Boundary terms in a cluster bound for the ionic t–V model on the square lattice of plaquettes at n = 1/2

Spinless fermions move on an infinite two-dimensional lattice with sites A, B, C and D in each cell. Each cell's bonds, with the far end's cell offset in brackets, are of two types:
  α (in plaquettes): A–B, A–C, B–D, C–D, with t = 1, V = 3
  β (between plaquettes): B–A(1,0), D–C(1,0), C–A(0,1), D–B(0,1), with t = 0.3, V = 0.9
Each site has four bonds.

  H = Σ_bonds [−t T_ij + V q_i q_j] + Σ_sites ε q_i,

with T_ij = c†_i c_j + h.c. and q_i = n_i − ½. Here ε = −0.25 on A and D; ε = 0.25 on B and C. There are n = 1/2 fermions per site, or 2 per cell, and e is the ground-state energy per site.

Take the cluster A00 B00 C00 D00 A01 B01 C01 D01 C10, with sites numbered 1 to 9 in that order. Sites are named by position, so B10 is site B of cell (1,0). Which equalities between the means of equivalent operators raise its lower bound on e most, starting from equal weights?

Bounds are rounded outwards (lower ones down, upper ones up). Gaps and percentages come from the printed numbers.

Averaging a ground state over the lattice's symmetries keeps its energy and gives equivalent terms equal means. The equivalent sites are A ~ D and B ~ C. So if a cluster operator h has the same total coefficient, for each type of term, as one cell of H − μ Σ q_i, then 4e = ⟨h⟩, which is at least the lowest level λ of h over all sectors of particle number. Each bound has its own best μ, and a cluster's means refer to a mixture of the lowest states of h with the right density. The cluster has the bonds α 12 13 24 34 56 57 68 78, β 35 46 49. Equal weights give
  h = −0.5(T_12 + T_13 + T_24 + T_34 + T_56 + T_57 + T_68 + T_78) − 0.4(T_35 + T_46 + T_49) + 1.5(q_1 q_2 + q_1 q_3 + q_2 q_4 + q_3 q_4 + q_5 q_6 + q_5 q_7 + q_6 q_8 + q_7 q_8) + 1.2(q_3 q_5 + q_4 q_6 + q_4 q_9) − 0.125(q_1 + q_4 + q_5 + q_8) + 0.1(q_2 + q_3 + q_6 + q_7 + q_9) − μ[0.5(q_1 + q_4 + q_5 + q_8) + 0.4(q_2 + q_3 + q_6 + q_7 + q_9)],
and e ≥ −1.31006 at μ ≈ 1.70. The largest sector has 126 states. Some of the means that should agree are (uncertified)
  q_1 0.420, q_4 0.432, q_5 0.441, q_8 0.425;
  q_2 −0.429, q_3 −0.444, q_6 −0.444, q_7 −0.426, q_9 −0.406;
  T_12 0.419, T_13 0.321, T_24 0.262, T_34 0.213, T_56 0.249, T_57 0.309, T_68 0.314, T_78 0.401;
  q_1 q_2 −0.225, q_1 q_3 −0.213, q_2 q_4 −0.205, q_3 q_4 −0.205, q_5 q_6 −0.212, q_5 q_7 −0.213, q_6 q_8 −0.214, q_7 q_8 −0.222;
  T_35 0.213, T_46 0.179, T_49 0.291.

Upper bounds come from trial states. Uncorrelated sites, filled at random so as to minimize just the on-site terms, have energy −1.1. A Hartree–Fock state with about equal densities on equivalent sites gives e ≤ −1.28005. Separate strips holding 3/4 of the bonds, in matrix-product states of bond dimension 20, give e ≤ −1.27216. A gap is the distance from a lower bound to −1.28005, relative to the energy −1.1 + 1.28005 = 0.18005 gained over the uncorrelated sites.

If operators F and G are equivalent in the lattice, a multiple of F − G may be added to h, and the best one forces ⟨F⟩ = ⟨G⟩. For the five types of operator whose means disagree most, among simple ones on up to three orbitals, imposing just the most violated relation gives
  T_12 − T_34, with mean 0.206: e ≥ −1.30583;
  T_49 − T_46, with mean 0.112: e ≥ −1.30874;
  q_2 T_34 − q_3 T_12, with mean 0.096: e ≥ −1.30632;
  q_5 T_78 − q_1 T_34, with mean 0.088: e ≥ −1.30654;
  q_9 T_13 − q_6 T_12, with mean 0.057: e ≥ −1.30905.
Each step below makes such trials and keeps the best, reoptimizing all coefficients. An arrow is a translation, and ~ another symmetry.
step | F | G | their sites | ⟨F⟩, ⟨G⟩ before | both after | lower bound | its rise as a share of the starting gap
1 | T_12 | T_34 | A00 B00 ~ C00 D00 | 0.419, 0.213 | 0.286 | −1.30583 | 14%
2 | T_78 | T_56 | C01 D01 ~ A01 B01 | 0.399, 0.250 | 0.310 | −1.30372 | 7.0%
3 | T_49 | T_46 | D00 C10 ~ D00 B01 | 0.282, 0.163 | 0.210 | −1.30213 | 5.3%
4 | q_9 | q_2 | C10 ~ B00 | −0.425, −0.455 | −0.438 | −1.30009 | 6.8%
5 | q_1 T_36 | q_1 T_29 | A00 C00 B01 ~ A00 B00 C10 | 0.030, −0.003 | 0.028 | −1.29907 | 3.4%
6 | q_8 | q_4 | D01 → D00 | 0.446, 0.427 | 0.437 | −1.29827 | 2.7%
7 | q_3 T_24 | q_7 T_68 | C00 B00 D00 → C01 B01 D01 | −0.128, −0.172 | −0.148 | −1.29670 | 5.2%
8 | q_8 T_56 | q_4 T_12 | D01 A01 B01 → D00 A00 B00 | 0.170, 0.128 | 0.145 | −1.29452 | 7.3%
9 | T_16 | T_38 | A00 B01 ~ C00 D01 | −0.020, −0.063 | −0.038 | −1.29429 | 0.8%

At step 4 the largest mismatch, 0.061 between T_13 and T_24, would have gained 0.00041, against 0.00204 for the one kept. Steps 5, 7, 8 and 9 bring in operators that h did not contain. Rounded to three decimals, the final certificate, at μ = 2.223, adds to h
  0.364(T_12 − T_34) + 0.279(T_78 − T_56) + 0.088(T_49 − T_46) + 0.274(q_9 − q_2) + 0.275(q_1 T_36 − q_1 T_29) + 0.988(q_8 − q_4) + 0.396(q_3 T_24 − q_7 T_68) + 0.395(q_8 T_56 − q_4 T_12) + 0.044(T_16 − T_38).
With 0, 1, 2, … fermions the lowest levels are about 8.35, 2.78, −1.05, −3.76, −5.177, −5.177, −5.143, −4.68, −3.08, −0.55. The proved minimum gives e ≥ −5.17715/4 ≥ −1.29429.

Optimizing the weights of H's terms imposes 25 relations and gives −1.28544. Whole families add to that:
family | more relations | lower bound | share of that gap closed
+ q_k q_i q_j | 39 | −1.28406 | 26%
+ T_ij | 11 | −1.28407 | 25%
+ q_i q_j | 11 | −1.28491 | 10%
+ the families on up to two orbitals together | 22 | −1.28376 | 31%
The single families' largest mismatches at the optimized weights are q_1 q_2 q_9 0.098 against q_3 q_6 q_8 0.096; T_59 −0.010 against T_89 −0.093; q_4 q_7 −0.193 against q_2 q_5 −0.196.
The last row took 2 s from a warm start, and the nine chosen relations reach 60% of its gain over their starting point.

The gap 0.00371 of the best bound splits among the terms of H by the difference of their uncertified means:
term | coefficient per site | mean in the bound | in the best trial state | part of the gap
q_i on A and D | −0.125 | 0.43822 | 0.44480 | −0.0008
q_i on B and C | 0.125 | −0.43822 | −0.44480 | −0.0008
T_ij on α bonds | −1 | 0.31063 | 0.30583 | 0.0048
q_i q_j on α bonds | 3 | −0.21948 | −0.22123 | −0.0053
T_ij on β bonds | −0.3 | 0.08945 | 0.06745 | 0.0066
q_i q_j on β bonds | 0.9 | −0.19810 | −0.19899 | −0.0008

Result: −1.28376 ≤ e ≤ −1.28005, a gap of 2.1%. The lower bound comes from adding the families on up to two orbitals together, by a separate certificate that is not shown.